Two-mode Dicke model of 2 + 5 qubits with a direct dipole coupling

Qubits with Pauli matrices X, Y, Z form groups of N = 2 and 5, and Σₛ sums over group s. They couple to two untruncated modes through q = a + a†, q′ = b + b† and yₛ = ΣₛXᵢ/√Nₛ. In units of a's quantum,
H = a†a + 2.25b†b + 0.25Σ₁Zᵢ + 0.5Σ₂Zᵢ + 0.2qy₁ + 0.4qy₂ + 0.4q′y₂ + 0.5y₁y₂.
Enclose the ground energy E over all spin sectors, and ⟨q²⟩.

Bounds are rounded outwards (lower ones down, upper ones up), and product states' energies are rounded up. Gaps come from the printed numbers.

With |A|² = A†A, a†a = |a − a†|²/4 + q²/4 − 1/2, so the commuting coordinates x = (q, q′, y₁, y₂) have the potential xᵀKx/4, with K = [1, 0, 0.4, 0.8; 0, 2.25, 0, 0.8; 0.4, 0, 0, 1; 0.8, 0.8, 1, 0]. The qubits' splittings are Δ = 0.5, 1. If each group were an oscillator (Holstein–Primakoff), the squared frequencies would be the eigenvalues of diag(1, 2.25, 0.5, 1)(K + diag(0, 0, 0.5, 1)), so z⁴ − 7.3125z³ + 10.230625z² + 0.5525z − 1.105425 = 0 and z ≈ −0.318, 0.342, 1.88, 5.41. A negative root means that ⟨X⟩ = 0 is unstable at large N, so there is no estimate. A product state with ⟨X⟩ = 0.878, −0.723, and each mode in its best Gaussian state, gives E ≤ −3.314. Ritz's method on 8928 permutation-symmetric states about ⟨X⟩ = 0 gives E ≤ −3.453, a gain of C ≈ 0.139.

From below, subtract |A|²/4 for one operator A on each mode and each qubit, as if the ground state were a Gaussian in x.
For a: A = (a − a†) + 0.93q − 0.02q′ + 0.12y₁ + 0.52y₂. Its commutator leaves (0.93 − 1)/2 = −0.035.
For b: A = 1.5(b − b†) − 0.03q + 1.48q′ − 0.08y₁ + 0.44y₂. Its commutator leaves (2.22 − 2.25)/2 = −0.015.
For a qubit of group 1: A = −icY + 1.03(X − y₁/√2) + (0.05q − 0.02q′ + 0.7y₁ + 0.44y₂)/√2. Its own X has the weight 1.03 + (0.7 − 1.03)/2 = 0.865, so c = 0.5/0.865 ≈ 0.57803 makes the commutator supply 0.25Z. In the sum over the group, Σ(X − y/√N)² = N − y² and its cross terms cancel, so the group costs 2(c² + 1.03²)/4 ≤ 0.698.
For a qubit of group 2: A = −icY + 1.22(X − y₂/√5) + (0.34q + 0.19q′ + 0.74y₁ + 0.9y₂)/√5. Its own X has the weight 1.22 + (0.9 − 1.22)/5 = 1.156, so c = 1/1.156 ≈ 0.86505, and the cost is 5(c² + 1.22²)/4 ≤ 2.796.
Let W's rows be the linear forms in x that end each A. What is left of K is
K + diag(0, 0, 1.03², 1.22²) − WᵀW = [0.0161, −0.0006, −0.0006, 0.0016; −0.0006, 0.0227, −0.0058, −0.003; −0.0006, −0.0058, 0.0025, −0.0012; 0.0016, −0.003, −0.0012, 0.0208].
That is positive semidefinite, with the nonzero pivots 0.016, 0.023, 9.8e-4, 0.017, so E ≥ −0.035 − 0.015 − 0.698 − 2.796 = −3.544.

With more digits, and with parts of W left out:
restriction | lower bound | gap/C | time
no x in the modes' A (adiabatic) | −4.983 | 11 | 20 ms
W diagonal | −4.700 | 9.0 | 20 ms
no q or q′ in the qubits' A | −3.578 | 0.90 | 20 ms
no y in the modes' A | −3.905 | 3.3 | 20 ms
no restriction | −3.514 | 0.44 | 20 ms

Re-optimized squares give H + 0.05q² ≥ −3.437 and H − 0.05q² ≥ −3.614. Subtracting E ≤ −3.453 and dividing shows 0.32 ≤ ⟨q²⟩ ≤ 3.22 in the ground state, where a's vacuum has 1.

With one thing changed, and C taken afresh in each row:
change | product state's ⟨X⟩ | its energy | oscillator estimate | E | gap/C
mode–qubit couplings × 0.25 | 0.831, −0.477 | −3.109 | unstable | [−3.243, −3.225] | 0.16
× 0.5 | 0.846, −0.523 | −3.134 | unstable | [−3.285, −3.261] | 0.19
× 0.75 | 0.866, −0.608 | −3.191 | unstable | [−3.366, −3.331] | 0.25
× 1.5 | 0.809, −0.895 | −3.930 | unstable | [−4.157, −4.018] | 1.6
× 2 | 0.894, 0.966 | −5.821 | unstable | [−5.991, −5.860] | 3.4
each N × 4 | 0.878, −0.723 | −13.258 | unstable | [−13.449, −13.333] | 1.5
each N × 20 | 0.878, −0.723 | −66.293 | unstable | [−66.479, −66.365] | 1.6